Cluster expansion of a lattice gas on the hcp lattice: how to share the energy among clusters

The infinite hcp lattice consists of the integer points (x, y, z) with x − y ≡ 0 mod 3 for even z and x − y ≡ 1 mod 3 for odd z, with metric R² = x² + xy + y² + 2z². Each site has an occupation n = 0 or 1, and H = Σ V nᵢnⱼ + Σ W nᵢnⱼnₖ + Σ Y nᵢnⱼnₖnₗ − Σ μ nᵢ, counting each pair once, with couplings labelled by symmetry class. W₁ acts on every image of the equilateral triangle (0,0,0), (1,1,0), (−1,2,0) (1 per site). W₂ acts on every image of the equilateral triangle (0,0,0), (1,1,0), (1,0,1) (6 per site). W₃ acts on every image of the right triangle (0,0,0), (1,1,0), (0,2,1) (12 per site). Y acts on every image of the regular tetrahedron (2,−1,0), (0,0,0), (1,1,0), (1,0,1) (2 per site).

class | R² | example | pairs per site
1 | 3 | (0,0,0) to (1,1,0), Δz = 0 | 3
1′ | 3 | (0,0,0) to (1,0,1), Δz = ±1 | 3
3 | 8 | (0,0,0) to (0,0,2) | 1

Bound the ground-state energy per site, E₀, for (V₁, V₁′, V₃, W₁, W₂, W₃, Y, μ) = (−3, 3, 1, −2, −1, 1, 1, 11), (3, 1, −1, −1, 1, 1, −1, 6) and (3, −1, 1, 1, 1, 1, 1, 35).

Lower bounds given as decimals are rounded down. Gaps come from the printed bounds.

With spatial averages θ = ⟨n⟩, P = ⟨nᵢnⱼ⟩, T = ⟨nᵢnⱼnₖ⟩ and U = ⟨nᵢnⱼnₖnₗ⟩, the energy per site is E = 3V₁P₁ + 3V₁′P₁′ + V₃P₃ + W₁T₁ + 6W₂T₂ + 12W₃T₃ + 2YU − μθ. If a cluster's energy ε averages to E over its symmetry images, then E₀ ≥ min ε. Equal shares divide each coefficient by the number of such terms in the cluster. Optimized shares, from a linear program, move weight between terms that are congruent under the lattice's symmetries. Consistent marginals also allow differences of congruent products that are not in H, which average to zero too. Every bound is checked exactly on all states. The clusters need not be nested, and a site's letter also stands for its value.

sites | cluster | terms in θ, P₁, P₁′, P₃, T₁, T₂, T₃, U | states up to symmetry
8 | a (1,0,−1), b (1,−2,0), c (2,−1,0), d (0,0,0), e (3,0,0), f (1,1,0), g (−1,2,0), k (1,0,1) | 8, 9, 6, 1, 3, 6, 12, 2 | 60
10 | a (0,0,0), b (1,1,0), c (−1,2,0), d (0,−1,1), e (1,0,1), f (−1,1,1), g (0,2,1), k (0,0,2), l (1,1,2), m (−1,2,2) | 10, 11, 14, 3, 3, 16, 24, 2 | 336
13 | a (1,0,−1), b (2,1,−1), c (0,2,−1), d (2,−1,0), e (0,0,0), f (3,0,0), g (1,1,0), k (−1,2,0), l (2,2,0), m (0,3,0), o (1,0,1), p (2,1,1), r (0,2,1) | 13, 18, 18, 3, 3, 24, 36, 8 | 872

For (−3, 3, 1, −2, −1, 1, 1, 11), take particles only where z ≡ 0 mod 2 (2-site cell, space group P-6m2). Its moments (θ, P₁, P₁′, P₃, T₁, T₂, T₃, U) are (1/2, 1/2, 0, 1/2, 1/2, 0, 0, 0), so E₀ ≤ −21/2. The table gives a lowest state of each cluster under equal shares, and its lower bounds. Gaps, in brackets, are relative to the ordering energy (a uniformly random configuration’s energy minus this one’s), −37/8 + 21/2 = 47/8. Consistent marginals gain nothing over optimized shares on these clusters.

sites | lowest state | equal | optimized
8 | 01111110 | −77/4 (149%) | −21/2
10 | 1110000111 | −1954/165 (23%) | −21/2
13 | 0001111111000 | −181/13 (58%) | −21/2

So E₀ = −21/2. On 8 sites equal shares pick 01111110, which, averaged over the cluster's symmetries, gives ⟨c⟩ = 1 but ⟨a⟩ = 0, although these are congruent.

For (3, 1, −1, −1, 1, 1, −1, 6), take particles only where x ≡ 0 mod 3 (6-site cell, space group Cmcm). Its moments are (1/3, 0, 1/9, 1/3, 0, 0, 0, 0), so E₀ ≤ −2. Gaps, in brackets, are relative to the ordering energy, 7/4 + 2 = 15/4. Consistent marginals gain nothing over optimized shares on these clusters.

sites | lowest state | equal | optimized
8 | 11001011 | −19/4 (73%) | −2
10 | 0011001001 | −242/105 (8.1%) | −2
13 | 0010110001001 | −30/13 (8.2%) | −2

So E₀ = −2.

For (3, −1, 1, 1, 1, 1, 1, 35), take vacancies only where y + z ≡ 0 mod 3 (6-site cell, space group C2/c). Its moments are (2/3, 1/3, 4/9, 1/3, 0, 2/9, 2/9, 0), so E₀ ≤ −52/3. Gaps, in brackets, are relative to the ordering energy, −53/4 + 52/3 = 49/12. Consistent marginals gain nothing over optimized shares on these clusters.

sites | lowest state | equal | optimized
8 | 11001011 | −167/8 (87%) | −71/4 (10%)
10 | 1111001111 | −19.960 (64%) | −52/3
13 | 1110110001111 | −250/13 (46%) | −52/3

So E₀ = −52/3.

The linear programs for the two largest clusters took 0.2 s on 10 sites and 0.3 s on 13 sites.